Sharing the kinetic energy among the terms of the potential −10/r + 2 ln r + r³ in four dimensions

In the continuum in four dimensions, H = −∇² + V(r) (ħ = 1, mass ½), with V(r) = −10/r + 2 ln r + r³. Bound the lowest level E for ℓ = 0, ℓ = 2 and ℓ = 4 by splitting H into three one-term problems. Errors, in brackets, are relative to the kinetic energy.

Bounds are rounded outwards (lower ones down, upper ones up), and the scaled levels ε are rounded down. Errors come from the printed numbers.

Give each term a share x of T = −∇². The lowest level of a sum is at least the sum of the lowest levels, which by scaling are 100ε/x for −10/r, 2[ε − ½ ln(2/x)] for 2 ln r and x^(3/5) ε for r³. Each ε is the level for coefficients of unit size. It depends on λ, where the centrifugal term is (λ² − ¼)/r². For −1/r, ε = −1/(1 + 2λ)². Validated node counts bound ε from below in the other cases. The best shares make ⟨T⟩ equal in the pieces' own ground states. Next, λ²/r² can have its own shares y, so that a piece's kinetic part is proportional to x(−d²/dr² − 1/(4r²)) + yλ²/r², and its own λ is λ√(y/x). The best y make the pieces agree on ⟨1/r²⟩ too. Moments are uncertified, as is a piece's slack, which is its energy in the true state minus its lowest level. Errors are measured from the middle of the true level's interval.

For ℓ = 0, λ = 1, and the true level has −12.19975 < E < −12.19974, ⟨T⟩ ≈ 13.7 and ⟨1/r²⟩ ≈ 8.97. With ε = −1/9, 1.38618 and 4.78991, equal shares give −33.33 + 0.98 + 2.48, or E ≥ −29.9 (129%), and ⟨T⟩ ≈ 100, 3.00 and 4.46. Shares 0.9055, 0.0738 and 0.0207 give −12.2707 − 0.5272 + 0.4676, or E ≥ −12.34 (1.0%), with ⟨T⟩ ≈ 13.6, 13.6 and 13.6, and ⟨1/r²⟩ ≈ 9.03, 7.86 and 6.47. With both kinds of share:
term | x | y | own λ | ε | level | ⟨1/r²⟩ | share of slack
−10/r | 0.84 | 0.9333 | 1.0541 | −0.103514 | −12.3231 | 8.96 | 18%
2 ln r | 0.11 | 0.0551 | 0.70775 | 1.20057 | −0.4993 | 8.95 | 11%
r³ | 0.05 | 0.0116 | 0.48166 | 3.40279 | 0.5639 | 8.95 | 71%
This sums to E ≥ −12.259 (0.43%), so y removes 58% of the error. The radial function exp(−½r/b) has ⟨H⟩ ≈ 0.25/b² − 3.33333/b + 2.51224 + 2 ln b + 120b³. At b = 0.134 that is 13.9229 − 24.8756 − 1.5076 + 0.2887, so E ≤ −12.171 (0.21%). The radial function exp(−½(r/b)^1.1) has ⟨H⟩ ≈ 0.3745774/b² − 4.075/b + 2.08587 + 2 ln b + 58.2766b³. At b = 0.165 that is 13.75858 − 24.69697 − 1.51775 + 0.26179, so E ≤ −12.1943 (0.040%).

For ℓ = 2, λ = 3, and the true level has 3.64790 < E < 3.64791, ⟨T⟩ ≈ 9.15 and ⟨1/r²⟩ ≈ 0.803. With ε = −1/49, 2.15784 and 10.6924, equal shares give −6.122 + 2.524 + 5.531, or E ≥ 1.93 (19%), and ⟨T⟩ ≈ 18.4, 3.00 and 9.96. Shares 0.473, 0.11 and 0.417 give −4.315 + 1.415 + 6.326, or E ≥ 3.42 (2.5%), with ⟨T⟩ ≈ 9.12, 9.09 and 9.10, and ⟨1/r²⟩ ≈ 0.869, 0.816 and 0.739. With both kinds of share:
term | x | y | own λ | ε | level | ⟨1/r²⟩
−10/r | 0.21 | 0.533 | 4.7794 | −0.00896949 | −4.2712 | 0.806
2 ln r | 0.093 | 0.113 | 3.3069 | 2.23723 | 1.4062 | 0.809
r³ | 0.697 | 0.354 | 2.1380 | 8.0572 | 6.4882 | 0.806
This sums to E ≥ 3.623 (0.27%), so y removes 89% of the error. The radial function r² exp(−½(r/b)^1.6) has ⟨H⟩ ≈ 2.10092/b² − 4.082145/b + 1.88265 + 2 ln b + 23.7672b³. At b = 0.479 that is 9.15669 − 8.52222 + 0.41054 + 2.61207, so E ≤ 3.6571 (0.10%).

For ℓ = 4, λ = 5, and the true level has 12.34839 < E < 12.34840, ⟨T⟩ ≈ 12.2 and ⟨1/r²⟩ ≈ 0.411. With ε = −1/121, 2.58871 and 17.2122, equal shares give −2.48 + 3.39 + 8.90, or E ≥ 9.8 (21%), and ⟨T⟩ ≈ 7.44, 3.00 and 16.0. Shares 0.26, 0.0819 and 0.6581 give −3.179 + 1.982 + 13.391, or E ≥ 12.19 (1.3%), with ⟨T⟩ ≈ 12.2, 12.2 and 12.2, and ⟨1/r²⟩ ≈ 0.445, 0.428 and 0.400. With both kinds of share:
term | x | y | own λ | ε | level | ⟨1/r²⟩
−10/r | 0.082 | 0.289 | 9.3867 | −0.00255764 | −3.119073 | 0.410
2 ln r | 0.05 | 0.0879 | 6.6295 | 2.8397 | 1.990521 | 0.411
r³ | 0.868 | 0.6231 | 4.2363 | 14.6634 | 13.469346 | 0.411
This sums to E ≥ 12.3407 (0.063%), so y removes 95% of the error. The radial function r⁴ exp(−½(r/b)^1.9) has ⟨H⟩ ≈ 5.153158/b² − 4.05449/b + 1.85453 + 2 ln b + 19.6601b³. At b = 0.65 that is 12.19682 − 6.23768 + 0.99296 + 5.39915, so E ≤ 12.3513 (0.024%).